Free energy of a spin-1/2 Heisenberg cluster of seven sites

Quantum spins a, b, c, d, e, f, g of size 1/2 have H = ΣJ S·S′ = a·c + b·c + b·e + c·d + c·f + d·e + d·f + e·f + f·g. With ħ and Boltzmann's constant 1, bound F = −T ln Z at T = 1.

Bounds are rounded outwards (lower ones down, upper ones up), and the gaps between them come from the printed numbers.

There are 2⁷ = 128 states. With X = S(S + 1) = 3/4, the means mₙ of Hⁿ over them are m₁ = 0, m₂ = ΣJ²XX′/3 = (9×(3/4)²)/3 = 27/16 and, with two triangles, cdf and def, m₃ = (2/3)ΣΠ(JX) − ΣJ³XX′/6 = (2/3)(2×27/64) − (81/16)/6 = −9/32. Exact integer traces give the next ones as 1749/256, −1065/256, 152223/4096, −357147/8192.

Adding angular momenta, c·(a + b + d + f) ≥ −3/2, e·(b + d + f) ≥ −5/4 and f·(d + g) ≥ −1, so H ≥ −15/4. Parallel spins give the ceiling 9/4.

Z/128 is the mean over the spectrum of φ(x) = exp(−x), whose derivatives alternate in sign. A Gauss, Radau or Lobatto rule replaces the spectrum by a few weighted nodes with the same first K moments. It fixes none, one or both of those two ends as nodes, and the others are the roots of an orthogonal polynomial. By Hermite's remainder it overestimates Z if it has a node at −15/4, and otherwise underestimates it.
K = 2: Radau gives (3/28) φ(−15/4) + (25/28) φ(9/20) ≈ 4.556 + 0.569, so F ≥ −6.487.
   Radau gives (3/4) φ(−3/4) + (1/4) φ(9/4) ≈ 1.588 + 0.026, so F ≤ −5.330.
K = 3: Lobatto gives (15/328) φ(−15/4) + (972/1271) φ(−1/3) + (47/248) φ(9/4) ≈ 1.945 + 1.067 + 0.020, so F ≥ −5.962.
   Gauss, from the roots of 48x² + 8x − 81, gives 0.4680 φ((−1 − 2√61)/12) + 0.5320 φ((−1 + 2√61)/12) ≈ 1.870 + 0.157, so F ≤ −5.558.
K = 4: Radau, from the roots of 2256x² − 1304x − 3051, gives (63/2797) φ(−15/4) + 0.57137 φ(−0.90929) + 0.4061 φ(1.487) ≈ 0.958 + 1.418 + 0.092, so F ≥ −5.756.
   Radau, from the roots of 240x² + 376x − 153, gives 0.262888 φ(−1.90186) + 0.6050 φ(0.3352) + (7/53) φ(9/4) ≈ 1.7609 + 0.4327 + 0.0139, so F ≤ −5.643.
K = 5: Lobatto, from the roots of 21744x² + 17976x − 19225, gives 0.01147 φ(−15/4) + 0.36513 φ(−1.4405) + 0.5095 φ(0.6138) + 0.1139 φ(9/4) ≈ 0.488 + 1.542 + 0.276 + 0.012, so F ≥ −5.693.
   Gauss, from the roots of x³ + 0.6468x² − 3.941x − 0.8103, gives 0.1608 φ(−2.243) + 0.5743 φ(−0.2010) + 0.2649 φ(1.797) ≈ 1.515 + 0.702 + 0.044, so F ≤ −5.667.
K = 6: Radau, from the roots of x³ − 0.1354x² − 3.489x + 0.2476, gives 0.006345 φ(−15/4) + 0.2363 φ(−1.837) + 0.5366 φ(0.07087) + 0.2208 φ(1.902) ≈ 0.270 + 1.483 + 0.500 + 0.033, so F ≥ −5.679.
   Radau, from the roots of x³ + 2.1317x² − 1.6145x − 1.7569, gives 0.10176 φ(−2.4965) + 0.4620 φ(−0.6761) + 0.3434 φ(1.041) + 0.09284 φ(9/4) ≈ 1.235 + 0.908 + 0.121 + 0.010, so F ≤ −5.673.

Twenty traces took <0.01 s. Gaps are relative to −T ln 128 − F, which is 0.823 at the last row's midpoint.
K | F ≥ | F ≤ | gap
6 | −5.6789 | −5.6738 | 0.62%
7 | −5.67584 | −5.67502 | 0.10%
8 | −5.67541 | −5.67527 | 0.017%
9 | −5.675323 | −5.675305 | 0.0022%
10 | −5.6753137 | −5.6753112 | 0.00030%
11 | −5.67531195 | −5.67531173 | 2.7×10⁻⁵%
For the lower bound at K = 6, the bond-by-bond floor −27/4 gives −5.6929, and the floor −3.08 from a certified diagonalization gives −5.6768.

The susceptibility has χT = tr M²e^(−H/T)/Z, with M = ΣSᶻ. The same rules bound that trace, on the spectrum weighted by M², and it is divided by the opposite bound on Z. The mean of M² over all states is ΣX/3 = 7/4, that of M²H is (2/9)ΣJXX′ = 9/8, and higher powers of H give 229/64, 9/2, 14611/1024, 38719/2048. With K = 12:
T | F ≥ | F ≤ | χT ≥ | χT ≤
4 | −19.621 | −19.620 | 1.489 | 1.490
2 | −10.129 | −10.128 | 1.273 | 1.274
1 | −5.676 | −5.675 | 0.959 | 0.960
1/2 | −3.867 | −3.866 | 0.628 | 0.630
1/4 | −3.309 | −3.302 | 0.36 | 0.40